Frustrating spins 1/2 and 2 on a centred tetrahedron

Sites 1, 2, 3, 4 have spin s = 2; site 5 has spin s = 1/2. H = Σ J Sᵢ·Sⱼ over 10 bonds:
J = 2 on 4–5
J = 1 on 1–4, 2–4, 3–4
J = x on 1–2, 1–3, 1–5, 2–3, 2–5, 3–5
As x rises from 0, bound the first point x* at which the ground state's total spin changes.

Bounds are rounded outwards (lower ones down, upper ones up), and the intercepts and slopes of the states' lines are rounded up. Percentages come from the printed bounds.

Write H = A + xB. For x ≤ 0, Lieb–Mattis applies to the sublattices {1,2,3,5} and {4}, of spins 3×2 + 1/2 = 13/2 and 2, so S = 9/2. Let E be the lowest energy with S = 9/2, and F that of the other 8 sectors. Certified diagonalization (<0.1 s) gives, at x = 0:
S | multiplets | energy ≥ | slope ⟨B⟩ ≤
1/2 | 17 | −8.450 | −5.025
3/2 | 28 | −10.373 | −1.552
5/2 | 33 | −12.317 | 2.936
7/2 | 32 | −14.275 | 8.433
9/2 | 25 | −16.243 | 14.932
11/2 | 16 | −10.406 | 14.855
13/2 | 9 | −3.465 | 14.782
15/2 | 4 | 4.627 | 14.753
The one sector left out has energy ≥ 13.999.

Split B into solvable pieces, with S(…) summing spins:
  0.5 S(1,2,3,5)² ≥ 0.5×(1/2)×(3/2) = 0.375
Subtract the squares' s(s+1) terms, 1.5×6 + 0.5×0.75 = 9.375. So B ≥ 0.375 − 9.375 = −9. By Weyl, F ≥ −14.275 − 9x while E's state at x = 0 gives E ≤ −16.242 + 14.932x, so x* ≥ 1.967/23.932 ≥ 0.0821.

E and F are concave, so they lie above their chords and below their states' lines ⟨A⟩ + x⟨B⟩. The spin holds while one of E's lines is under F's chords, and has changed once one of F's lines is under E's chords. A coarse scan first finds the spin changed at x = 0.5, so start there.
x = 0.5: E ≥ −8.798 with line −16.21 + 14.826x, and F ≥ −11.16 (S = 3/2) with line −10.356 − 1.606x.
  −16.242 + 14.932x minus F's chord is −1.967 at 0 and 2.384 at 0.5, so x* ≥ 0.5×1.967/4.351 ≥ 0.226.
  S = 7/2's line from x = 0, −14.274 + 8.433x, minus E's chord is 1.969 at 0 and −1.2595 at 0.5, so x* ≤ 0.5×1.969/3.2285 ≤ 0.305.
x = 0.25: E ≥ −12.514 with line −16.237 + 14.897x, and F ≥ −12.171 (S = 7/2) with line −14.27 + 8.4x.
  [0, 0.25] is safe: at worst, at 0.25, −12.512 < −12.171.
  −16.237 + 14.897x minus F's chord is −0.34175 at 0.25 and 2.3715 at 0.5, so x* ≥ 0.25 + 0.25×0.34175/2.71325 ≥ 0.281.
  −14.27 + 8.4x minus E's chord is 0.344 at 0.25 and −1.272 at 0.5, so x* ≤ 0.25 + 0.25×0.344/1.616 ≤ 0.304.
x = 0.31: E ≥ −11.6202 with line −16.2342 + 14.8842x, and F ≥ −11.667 (S = 7/2) with line −14.2672 + 8.388x.
  −16.2342 + 14.8842x minus F's chord is −0.34215 at 0.25 and 0.046902 at 0.31, so x* ≥ 0.25 + 0.06×0.34215/0.389052 ≥ 0.3027.
  −14.2672 + 8.388x minus E's chord is 0.3438 at 0.25 and −0.04672 at 0.31, so x* ≤ 0.25 + 0.06×0.3438/0.39052 ≤ 0.3029.

So 0.3027 ≤ x* ≤ 0.3029. The width is 0.066% of the lower end, and Weyl's bound reached 27% of that end. To first order in x, S = 7/2 would cross at (−14.275 + 16.243)/(14.932 − 8.433) ≈ 0.303. Classical spins start to cant near 0.308. Further diagonalization finds a ground state with S = 7/2 at x = 0.304; S = 3/2 at x = 0.5; S = 1/2 at x = 1 and 1.5; S = 1/2 or 3/2 (tied to rounding) at x = 2; S = 3/2 at x = 3, 5 and 10.